Free energy of a spin-1 Heisenberg cluster of seven sites

Quantum spins a, b, c, d, e, f, g of size 1 have H = ΣJ S·S′ = a·b + a·c + a·d + a·g + b·c + b·d + b·f + c·d + c·f + e·g. With ħ and Boltzmann's constant 1, bound F = −T ln Z at T = 2.

Bounds are rounded outwards (lower ones down, upper ones up), and the gaps between them come from the printed numbers.

There are 3⁷ = 2187 states. With X = S(S + 1) = 2, the means mₙ of Hⁿ over them are m₁ = 0, m₂ = ΣJ²XX′/3 = (10×2²)/3 = 40/3 and, with five triangles, abc, abd, acd, bcd and bcf, m₃ = (2/3)ΣΠ(JX) − ΣJ³XX′/6 = (2/3)(5×8) − 40/6 = 20. Exact integer traces give the next ones as 4592/9, 17140/9, 802960/27, 13600804/81.

Adding angular momenta, b·(a + d) ≥ −3, (a·c + a·d + c·d) ≥ −3, g·(a + e) ≥ −3 and (b·c + b·f + c·f) ≥ −3, so H ≥ −12. Parallel spins give the ceiling 10.

Z/2187 is the mean over the spectrum of φ(x) = exp(−(1/2)x), whose derivatives alternate in sign. A Gauss, Radau or Lobatto rule replaces the spectrum by a few weighted nodes with the same first K moments. It fixes none, one or both of those two ends as nodes, and the others are the roots of an orthogonal polynomial. By Hermite's remainder it overestimates Z if it has a node at −12, and otherwise underestimates it.
K = 2: Radau gives (5/59) φ(−12) + (54/59) φ(10/9) ≈ 34.189 + 0.525, so F ≥ −22.475.
   Radau gives (15/17) φ(−4/3) + (2/17) φ(10) ≈ 1.7186 + 0.0008, so F ≤ −16.464.
K = 3: Lobatto gives (43/1221) φ(−12) + 0.8839 φ(−7/16) + (446/5511) φ(10) ≈ 14.21 + 1.10 + 0.0005, so F ≥ −20.838.
   Gauss, from the roots of 6x² − 9x − 80, gives 0.6006 φ((9 − √2001)/12) + 0.3994 φ((9 + √2001)/12) ≈ 2.662 + 0.043, so F ≤ −17.370.
K = 4: Radau, from the roots of 3345x² − 11142x − 37795, gives 0.011782 φ(−12) + 0.6946 φ(−2.086) + 0.2936 φ(5.417) ≈ 4.753 + 1.971 + 0.020, so F ≥ −19.198.
   Radau, from the roots of 645x² + 1074x − 5878, gives 0.41532 φ(−3.964) + 0.54544 φ(2.299) + 0.039243 φ(10) ≈ 3.014 + 0.173 + 0.0003, so F ≤ −17.698.
K = 5: Lobatto, from the roots of 555855x² + 35430x − 5455039, gives 0.0048873 φ(−12) + 0.51790 φ(−3.1647) + 0.4456 φ(3.101) + 0.03157 φ(10) ≈ 1.9717 + 2.5203 + 0.0945 + 0.0002, so F ≥ −18.427.
   Gauss, from the roots of x³ − 2.88464x² − 33.9397x + 18.4619, gives 0.26260 φ(−4.8674) + 0.6044 φ(0.5248) + 0.1330 φ(7.227) ≈ 2.994 + 0.465 + 0.004, so F ≤ −17.864.
K = 6: Radau, from the roots of x³ − 4.9732x² − 26.983x + 42.060, gives 0.0020444 φ(−12) + 0.35833 φ(−4.1026) + 0.53873 φ(1.322) + 0.10090 φ(7.754) ≈ 0.825 + 2.787 + 0.278 + 0.002, so F ≥ −18.099.
   Radau, from the roots of x³ + 1.5427x² − 26.568x − 21.886, gives 0.1644 φ(−5.593) + 0.5739 φ(−0.8058) + 0.2401 φ(4.856) + 0.02156 φ(10) ≈ 2.694 + 0.859 + 0.021 + 0.0001, so F ≤ −17.927.

Twenty traces took 5 s. Gaps are relative to −T ln 2187 − F, which is 2.58 at the last row's midpoint, and some odd K are skipped.
K | F ≥ | F ≤ | gap
6 | −18.099 | −17.927 | 6.7%
7 | −17.996 | −17.949 | 1.8%
8 | −17.969 | −17.956 | 0.50%
9 | −17.9611 | −17.9585 | 0.10%
10 | −17.95955 | −17.95899 | 0.022%
12 | −17.959139 | −17.959118 | 0.00081%
14 | −17.95912361 | −17.95912309 | 2.0×10⁻⁵%
For the lower bound at K = 6, the bond-by-bond floor −20 gives −18.764, and the floor −8.84 from a certified diagonalization gives −18.011.

The susceptibility has χT = tr M²e^(−H/T)/Z, with M = ΣSᶻ. The same rules bound that trace, on the spectrum weighted by M², and it is divided by the opposite bound on Z. The mean of M² over all states is ΣX/3 = 14/3, that of M²H is (2/9)ΣJXX′ = 80/9, and higher powers of H give 2296/27, 4264/9, 355544/81, 8197000/243. With K = 12:
T | F ≥ | F ≤ | χT ≥ | χT ≤
8 | −62.303 | −62.302 | 3.721 | 3.722
4 | −32.223 | −32.222 | 3.046 | 3.047
2 | −17.960 | −17.959 | 2.175 | 2.176
1 | −11.86 | −11.84 | 1.28 | 1.33
1/2 | −10.54 | −9.65 | 0.11 | 7.74